The spin of five strongly repelling electrons on a nine-dot piece of the triangular lattice

The dots, with one orbital each, lie on a triangular grid:

   1   2
 3       4   5
   6   7   8
     9

The 12 nearest-neighbour bonds are 1–2, 4–5, 6–7–8, 1–3, 2–4, 3–6, 4–7, 4–8, 5–8, 6–9 and 7–9. The Hamiltonian is H = −t Σ hᵢⱼ + U Σ nᵢ↑nᵢ↓, where hᵢⱼ = Σσ (c†ᵢσ cⱼσ + h.c.) hops along a bond. Here t = 1, so energies are in units of t.

This finite Hubbard model holds five electrons, and E(S) is its lowest energy with total spin S. Which spin does the ground state have at large U, and from which U on can that be proved?

Each U that suffices for the proof is rounded up, as are bounds marked ≤. Ratios come from the printed numbers.

The one-electron levels are −2.98194, −1.77490, −1.41421, −0.26384, 0.57661, 0.74033, 1.41421, 1.57921 and 2.12453. The fully polarized state fills the lowest five, for an energy of −5.8583 at any U. Let T be the hopping, P project on states with no doubly occupied dot, and Q = 1 − P. At U = ∞ only PTP is left.

S | multiplets in P | in Q | lowest of T | lowest of PTP
1/2 | 630 | 1260 | −10.9279 | −6.9904
3/2 | 504 | 504 | −9.4168 | −6.8124
5/2 | 126 | 0 | −5.8583 | −5.8583

The doublet wins at U = ∞, and since that state feels no repulsion, its energy E* ≈ −6.9904 is an upper bound at every U. For another spin, let γ be the height of PTP above E*, and κ the depth of T below E*, so that Q(H − E*)Q ≥ U − κ. With B = QTP, the Schur complement shows that this spin lies above E* once U > κ + ‖B(PTP − E*)⁻¹B†‖, and more crudely once U > κ + ‖B‖²/γ. For S = 3/2 the crude value is about 2.4264 + 14.21/0.1780. Keeping all of QHQ gives the exact U at which the spin passes E*. Each value is rounded up and verified (0.8 s in all), and covers every larger U. S = 5/2 has no states in Q, and stays above E*.

S | κ | γ | ‖B‖² | U that suffices: crude | with the resolvent | with all of QHQ
3/2 | 2.4264 | 0.1780 | 14.21 | 82.3 | 66.3 | 60.9

So the ground state is a doublet for every U ≥ 60.9. The crude test asks for 1.35 times that, and the resolvent for 1.09 times. The doublet's own energy is lower at finite U, and an upper bound found at one U holds for all smaller U. Using it in place of E* extends the proof a step at a time.

from U | E(1/2) ≤ | first other spin to reach it | proved down to U
60.9 | −7.2277 | 3/2 | 24.6
24.6 | −7.5525 | 3/2 | 12.5
12.5 | −8.0087 | 3/2 | 6.26
6.26 | −8.6887 | 3/2 | 2.29
2.29 | −9.7463 | none | 0

Together these prove S = 1/2 for all U ≥ 0. Uncertified values of E(S) − E*, for the spins that depend on U, are:

U | S = 1/2 | S = 3/2
2 | −2.874 | −1.771
5 | −1.947 | −1.180
10 | −1.217 | −0.695
20 | −0.679 | −0.320
50 | −0.287 | −0.037
100 | −0.146 | 0.068
200 | −0.074 | 0.122

Other electron numbers N < 9 go the same way, where no spin has over 2600 multiplets.

N | E* | other S | κ | γ | ‖B‖² | U with the resolvent | with all of QHQ
2 | −5.0770 (S = 0) | 1 | −0.3202 | 0.3202 | 0.00 | 0 | 0
3 | −6.2751 (S = 1/2) | 3/2 | −0.1041 | 0.1041 | 0.00 | 0 | 0
4 | −7.0056 (S = 1) | 0 | 2.5081 | 0.2321 | 21.14 | 45.5 | 39.5
4 | the same | 2 | −0.5707 | 0.5707 | 0.00 | 0 | 0